(A + E)⊗e pseudo-Jahn–Teller model with a state-dependent frequency: bounds on ⟨N⟩

A level |s⟩ (σz = −1) and two degenerate levels |i⟩ (σz = +1) are mixed by two degenerate vibrations aᵢ. Their number of quanta, N = Σaᵢ†aᵢ, has no cut-off, and in units of one quantum
H = N + 2.5σz − 0.1σzN + 1.5Σᵢ(|s⟩⟨i| + |i⟩⟨s|)(aᵢ + aᵢ†).
Enclose ⟨N⟩ in the lowest of the states that H connects to |s⟩ with no quanta.

Bounds are rounded outwards (lower ones down, upper ones up), and pivots are rounded down. Widths come from the printed numbers.

Rotations and reflections leave one state for each N: (Σaᵢ†²)ʲ on the starting state for N = 2j, and Σaᵢ†|i⟩⟨s| on that for N = 2j+1. Raising an |s⟩ state gives Σaᵢaᵢ† = N + 2 as the squared norm, and lowering it gives N. In this chain d(n) = ⟨n|H|n⟩ and β(n) = ⟨n−1|H|n⟩², counting sites from 0.
d(2j) = 2j − 2.5 + 0.1(2j) = 2.2j − 2.5, β(2j) = 2.25(2j).
d(2j+1) = (2j+1) + 2.5 − 0.1(2j+1) = 1.8j + 3.4, β(2j+1) = 2.25(2j+2).
Thus d = −2.5, 3.4, −0.3, 5.2, 1.9, 7, 4.1, 8.8, … and β = 0, 4.5, 4.5, 9, 9, 13.5, 13.5, 18, ….

The lowest state is a trial state for H + εN, whose lowest level therefore obeys E(ε) ≤ E(0) + ε⟨N⟩. So E(0) is needed from above, and E(±ε) from below. The state ψ = (200, −96, 113, −54, 43, −19, 12, −5, 3, −1) has Σψ² = 67290 and Σdψ² = −100000 + 31334.4 − 3830.7 + 15163.2 + 3513.1 + 2527 + 590.4 + 220 + 56.7 + 10.6 = −50415.3, and the links subtract 2(19200√4.5 + 10848√4.5 + 6102√9 + 2322√9 + 817√13.5 + 228√13.5 + 60√18 + 15√18 + 3√22.5) ≥ 186370.8, so ⟨H⟩ ≤ (−50415.3 − 186370.8)/67290 ≤ −3.5188. Its own value of N, (9216 + 25538 + 8748 + 7396 + 1805 + 864 + 175 + 72 + 9)/67290 ≈ 0.800, is no bound.

For ε = 0.05, d(2j) = 2.3j − 2.5 and d(2j+1) = 1.9j + 3.45. For any weight q > 0, a link can lower the energy by at most qψ(n)² + (β/q)ψ(n−1)², by a completed square. So H ≥ diag R, with R(n) = d(n) − q(n) − β(n+1)/q(n+1) and q(0) = 0. The weights q(2j) = 0.75(2j) and q(2j+1) = 0.75(2j+2) give
R(2j) = 2.3j − 2.5 − 0.75(2j) − 3 = 0.8j − 5.5,
R(2j+1) = 1.9j + 3.45 − 0.75(2j+2) − 3 = 0.4j − 1.05.
Beyond site 9, R(n) ≥ R(10) = −1.5 ≥ x = −3.4822, so there the pivots of H − x, eliminated inwards by p(n) = d(n) − x − β(n+1)/p(n+1), are at least q(n). From q(10) = 7.5, rounding down:
p(9): 14.5322 − 22.5/7.5 → 11.5322
p(8): 10.1822 − 22.5/11.5322 → 8.2311
p(7): 12.6322 − 18/8.2311 → 10.4453
p(6): 7.8822 − 18/10.4453 → 6.1589
p(5): 10.7322 − 13.5/6.1589 → 8.5402
p(4): 5.5822 − 13.5/8.5402 → 4.0014
p(3): 8.8322 − 9/4.0014 → 6.5829
p(2): 3.2822 − 9/6.5829 → 1.915
p(1): 6.9322 − 4.5/1.915 → 4.5823
p(0): 0.9822 − 4.5/4.5823 → 0.0001
All are positive, so E(0.05) ≥ −3.4822.

For ε = −0.05, d(2j) = 2.1j − 2.5 and d(2j+1) = 1.7j + 3.35. The same q gives R(2j) = 0.6j − 5.5 and R(2j+1) = 0.2j − 1.15. Beyond site 9, R(n) ≥ R(10) = −2.5 ≥ x = −3.5627, and from q(10) = 7.5:
p(9): 13.7127 − 22.5/7.5 → 10.7127
p(8): 9.4627 − 22.5/10.7127 → 7.3623
p(7): 12.0127 − 18/7.3623 → 9.5678
p(6): 7.3627 − 18/9.5678 → 5.4813
p(5): 10.3127 − 13.5/5.4813 → 7.8497
p(4): 5.2627 − 13.5/7.8497 → 3.5428
p(3): 8.6127 − 9/3.5428 → 6.0723
p(2): 3.1627 − 9/6.0723 → 1.6805
p(1): 6.9127 − 4.5/1.6805 → 4.2349
p(0): 1.0627 − 4.5/4.2349 → 0.0001
So E(−0.05) ≥ −3.5627.

Hence ⟨N⟩ ≥ (−3.4822 + 3.5188)/0.05 = 0.732 and ⟨N⟩ ≤ (−3.5188 + 3.5627)/0.05 = 0.878. With more digits in the energies, and ⟨N⟩ ≈ 0.799 as the scale:
last site kept | ε | lower | upper | width/⟨N⟩
4 | ±0.1 | −0.01 | 5.09 | 6.4
4 | ±0.01 | −9.1 | 11.6 | 26
4 | ±0.001 | −102 | 105 | 259
9 | ±0.1 | 0.68 | 0.97 | 0.36
9 | ±0.01 | 0.781 | 0.818 | 0.046
9 | ±0.001 | 0.751 | 0.847 | 0.12
15 | ±0.1 | 0.68 | 0.97 | 0.36
15 | ±0.01 | 0.786 | 0.813 | 0.034
15 | ±0.001 | 0.7979 | 0.8007 | 0.0035

The curvature −E″(0) ≈ 2.7 adds about 2.7|ε| to the width at small ε, while errors in the energies are divided by |ε|. From the row with last site 15 and ε = ±0.001, 0.7979 ≤ ⟨N⟩ ≤ 0.8007.